The mixture A₅B₅C₂ in a two-dimensional trap, with Coulomb forces

Five bosons A of mass 1, five bosons B of mass 3 and two bosons C of mass 6 move in ℝ², each with p²/2m + ½mx² (ħ = ω = 1). A pair at distance r has V = 0.9/r for AA, V = 0.3/r for AB, V = 0.3/r for AC, V = 0.1/r for BB, V = 0.1/r for BC and V = 0.1/r for CC. E is the ground-state energy.

Bounds, including those on the pairs' levels, are rounded outwards (lower ones down, upper ones up). The gap and its percentage come from the printed numbers.

The total mass is 5 + 15 + 12 = 32. Post's identity makes H − 1 a sum of pair terms ½wp² + ½kr² + V, with k = mm′/32 and w = (m + m′)²/(32mm′). Bazley's projection certifies their levels.
pair | number | k | w | √(wk) | first order | level ≥
AA | 10 | 1/32 | 1/8 | 0.06250 | 0.0625 + 1.1280 | 0.4941
AB | 25 | 3/32 | 1/6 | 0.1250 | 0.1250 + 0.4605 | 0.4104
AC | 10 | 3/16 | 49/192 | 0.2188 | 0.2188 + 0.4923 | 0.5654
BB | 10 | 9/32 | 1/8 | 0.1875 | 0.1875 + 0.2171 | 0.3628
BC | 10 | 9/16 | 9/64 | 0.2813 | 0.2813 + 0.2507 | 0.4922
CC | 1 | 9/8 | 1/8 | 0.3750 | 0.3750 + 0.3070 | 0.6365
So E ≥ 1 + 10 × 0.4941 + 25 × 0.4104 + 10 × 0.5654 + 10 × 0.3628 + 10 × 0.4922 + 0.6365 = 31.0415.

The internal kinetic energy of A₅, B₅ and C₂ can be reshared, since any normalized mix of pᵢ − P/N, pⱼ − P′/N′ and two species' relative momentum is conjugate to r, with P and P′ their total momenta. A share s from N bosons of total mass M gives like pairs w = 4s/M, and n unlike pairs √w = Σ√(s(N − 1)²/Mn) + √((M + M′)²/32MM′n). A gives 0.18 (was 5/32) to AA, 0.47 (was 15/32) to AB and 0.35 (was 3/8) to AC; B gives 0.17 (was 5/32) to AB, 0.45 (was 15/32) to BB and 0.38 (was 3/8) to BC; C gives 0.15 (was 5/32) to AC, 0.47 (was 15/32) to BC and 0.38 (was 3/8) to CC (1.2 s to optimize).
pair | w, rounded down | √(wk) | first order | level ≥
AA | 0.18 × 4/5 ≥ 0.14400 | 0.06708 | 0.0671 + 1.0888 | 0.4980
AB | [√(0.47 × 16/125) + √(0.17 × 16/375) + √(1/150)]² ≥ 0.16981 | 0.1262 | 0.1262 + 0.4584 | 0.4114
AC | [√(0.35 × 8/25) + √(0.15 × 1/120) + √(289/19200)]² ≥ 0.24275 | 0.2133 | 0.2133 + 0.4985 | 0.5612
BB | 0.45 × 4/15 ≥ 0.12000 | 0.1837 | 0.1837 + 0.2193 | 0.3599
BC | [√(0.38 × 8/75) + √(0.47 × 1/120) + √(81/6400)]² ≥ 0.14168 | 0.2823 | 0.2823 + 0.2502 | 0.4931
CC | 0.38 × 1/3 ≥ 0.12666 | 0.3775 | 0.3775 + 0.3060 | 0.6384
Now E ≥ 1 + 10 × 0.4980 + 25 × 0.4114 + 10 × 0.5612 + 10 × 0.3599 + 10 × 0.4931 + 0.6384 = 31.0454.

From above take exp(−½Σar²), with a = −0.049 for AA, 0.047 for AB, 0.14 for AC, 0.18 for BB, 0.4 for BC and 0.8 for CC. A pair has ⟨r²⟩ = R and ⟨1/r⟩ = √(π/R), where R is its resistance in a network of conductances a. Modes within A have stiffness −5 × 0.049 + 5 × 0.047 + 2 × 0.14 = 0.27, within B have stiffness 5 × 0.047 + 5 × 0.18 + 2 × 0.4 = 1.935 and within C have stiffness 5 × 0.14 + 5 × 0.4 + 2 × 0.8 = 4.3. Energies are rounded up.
pair | R | (1/2)a(1/m + 1/m′) | (1/2)kR | ⟨V⟩ | all such pairs
AA | 2/0.27 ≈ 7.407 | −0.0490 | 0.1158 | 0.5862 | 6.5300
AB | (4/5)/0.27 + (4/5)/1.935 + 1/2.212 ≈ 3.828 | 0.0314 | 0.1795 | 0.2718 | 12.0675
AC | (4/5)/0.27 + (1/2)/4.3 + 1/2.3082 ≈ 3.512 | 0.0817 | 0.3293 | 0.2838 | 6.9480
BB | 2/1.935 ≈ 1.0336 | 0.0600 | 0.1454 | 0.1744 | 3.7980
BC | (4/5)/1.935 + (1/2)/4.3 + 1/4.639 ≈ 0.7453 | 0.1000 | 0.2097 | 0.2054 | 5.1510
CC | 2/4.3 ≈ 0.4651 | 0.1334 | 0.2617 | 0.2599 | 0.6550
With the centre of mass, E ≤ 36.1495.

So 31.0454 ≤ E ≤ 36.1495. The gap 5.1041 is 26% of the trial state's Σ|⟨V⟩| = 19.6, and resharing gained little. Gaussians of the unrounded widths overshoot the reshared levels by totals of 2.1372 for AA, 1.5519 for AB, 0.8646 for AC, 0.1795 for BB, 0.1705 for BC and 0.0194 for CC, leaving 0.1810 for the trial state's extra kinetic energy and rounding.

Scaling every V gives:
V for AB | A's share to AB | Post | reshared | upper
0.06/r | 0.45 | 17.241 | 17.246 | 17.973
1.2/r | 0.47 | 63.285 | 63.286 | 82.573